The best shape of cluster for the Kondo lattice model on the square lattice at n = 4/5

Spin-½ electrons move on an infinite two-dimensional lattice. Each site i also has a localized spin ½, labelled i′. The bond vectors, in the lattice basis, are (1,0), (0,1). Each site has four bonds.

  H = −Σ_bonds t T_ij + Σ_sites J_K S_i·S_i′,

with T_ij = Σ_σ (c†_iσ c_jσ + h.c.), n_i = n_i↑ + n_i↓ and S_i the spin at i. Here t = 1 and J_K = 2. There are n = 4/5 electrons per site, and e is the ground-state energy per site.

Which of these clusters of five sites gives the highest lower bound on e? Sites are named by position, so 10 is the site at (1,0).
  (a) 00 01 02 10 12
  (b) 01 02 10 11 21
  (c) 01 10 11 12 21
  (d) 00 01 02 10 11

Bounds are rounded outwards (lower ones down, upper ones up). Gaps come from the printed numbers.

Averaging a ground state over the lattice's symmetries keeps its energy and gives equivalent terms equal means. So if a cluster operator h has the same total coefficient, for each type of term, as one cell of H − μ Σ n_i, then e − 0.8μ = ⟨h⟩, which is at least the lowest level λ of h over all sectors of particle number and Sᶻ. Each bound has its own best μ, and a cluster's means refer to a mixture of the lowest states of h with the right density. A cell has two bonds, so with the sites numbered as listed, equal weights are:
cluster | bonds | shape | weight of a bond | of a site
(a) | 12 14 23 35 | path | 1/2 | 1/5
(b) | 12 14 34 45 | tree | 1/2 | 1/5
(c) | 13 23 34 35 | star | 1/2 | 1/5
(d) | 12 14 23 25 45 | 4-ring, one dangling site | 2/5 | 1/5

Upper bounds come from trial states. Uncorrelated sites, filled at random so as to minimize just the on-site terms, have energy −1.2. A Fermi sea among frozen local spins (hardly any net spin) gives e ≤ −1.6505. Separate strips holding 4/5 of the bonds, in matrix-product states of bond dimension 120, give e ≤ −1.8353. A gap is the distance from a lower bound to −1.8353, relative to the energy −1.2 + 1.8353 = 0.6353 gained over the uncorrelated sites.

Each bound is at its best μ. N lists the particle numbers in one optimal mixture, with uncertified probabilities.
cluster | equal weights | optimized weights | gap | N | seconds
(a) | −2.8840 | −2.7410 | 143% | 4 | 2
(b) | −2.8179 | −2.4949 | 104% | 4 | 3
(c) | −2.6747 | −2.2411 | 64% | 2 (0.07), 3 (0.09), 4 (0.68), 5 (0.11), 6 (0.03), 7 (0.01), 8 (0.01) | 1
(d) | −2.4975 | −2.3934 | 88% | 4 | 2

Cluster (c) is best after optimization, while with equal weights (d) is best. More bonds do not settle it: (d) has 5, against 4 in (c). Reweighting helps (c) most, by 0.4336.

The weights of (a), at μ = −1.42, round to
  h = −1.43(T_12 + T_23)/2 − 0.57(T_14 + T_35)/2 + 1.1(S_1·S_1′ + S_3·S_3′)/2 + 0.74 S_2·S_2′ + 0.16(S_4·S_4′ + S_5·S_5′)/2 + 0.74(n_1 + n_3)/2 + 0.56 n_2 + 0.12(n_4 + n_5)/2.
With 0, 1, 2, … electrons the lowest levels are about 0.00, −0.93, −1.40, −1.579, −1.605, −1.575, −1.41, −1.09, −0.29, 0.97, 2.84. The proved minimum gives e ≥ −1.6051 − 1.42 × 0.8 = −2.7411. A separate certificate, not shown, has less rounded coefficients, and its own minimum over all particle numbers gives −2.7410.

The weights of (d), at μ = −0.92, round to
  h = −1.08(T_12 + T_25)/2 − 0.59(T_14 + T_45)/2 − 0.33 T_23 + 0.49(S_1·S_1′ + S_5·S_5′)/2 + 1.08 S_2·S_2′ + 0.1 S_3·S_3′ + 0.33 S_4·S_4′ + 0.26(n_1 + n_5)/2 + 0.46 n_2 + 0.06 n_3 + 0.14 n_4.
The levels are about 0.00, −1.04, −1.53, −1.647, −1.658, −1.655, −1.48, −1.20, −0.74, 0.11, 1.84. The proved minimum gives e ≥ −1.6579 − 0.92 × 0.8 = −2.3939. A separate certificate with less rounded coefficients gives −2.3934.

For (c), at μ = −0.65, h is the sum over rows of the coefficient times the average of the operators.
operators | equal share | mean at equal shares (uncertified) | optimized coefficient, rounded
S_i·S_i′, total 2:
  S_1·S_1′, S_2·S_2′, S_4·S_4′, S_5·S_5′ | 4/5 | −0.46 | 0
  S_3·S_3′ | 1/5 | −0.05 | 2
n_i, total 0.65:
  n_1, n_2, n_4, n_5 | 4/5 | 0.77 | 0
  n_3 | 1/5 | 0.93 | 0.65
The terms that leave no choice add −2(T_13 + T_23 + T_34 + T_35)/4.
The levels are about 0.00, −1.51, −1.721, −1.721, −1.721, −1.721, −1.721, −1.721, −1.721, −1.24, 1.30. The proved minimum gives e ≥ −1.7211 − 0.65 × 0.8 = −2.2411. Equal weights let ⟨S_3·S_3′⟩ exceed ⟨S_1·S_1′⟩ by 0.41, and the optimum brings both to about −0.33.

The gap 0.4058 of (c) splits among the terms of H by the difference of their uncertified means:
term | coefficient per site | mean in the bound | in the best trial state | part of the gap
T_ij | −2 | 0.7954 | 0.4655 | 0.660
S_i·S_i′ | 2 | −0.3251 | −0.4521 | −0.254

Two shapes can share H, each adding its own λ. Pairing (c) with (d) gains nothing at this precision. No other pair was tried.

Result: −2.2411 ≤ e ≤ −1.8353, a gap of 64%. The lower bound comes from cluster (c), as worked above. The best mean-field energy found, −1.6505, is too high by 0.1848 to 0.5906.

With J_K set to zero, the optimized bounds become (a) −2.5889, (b) −2.2628, (c) −1.9596 and (d) −1.9998, so the lead is unchanged.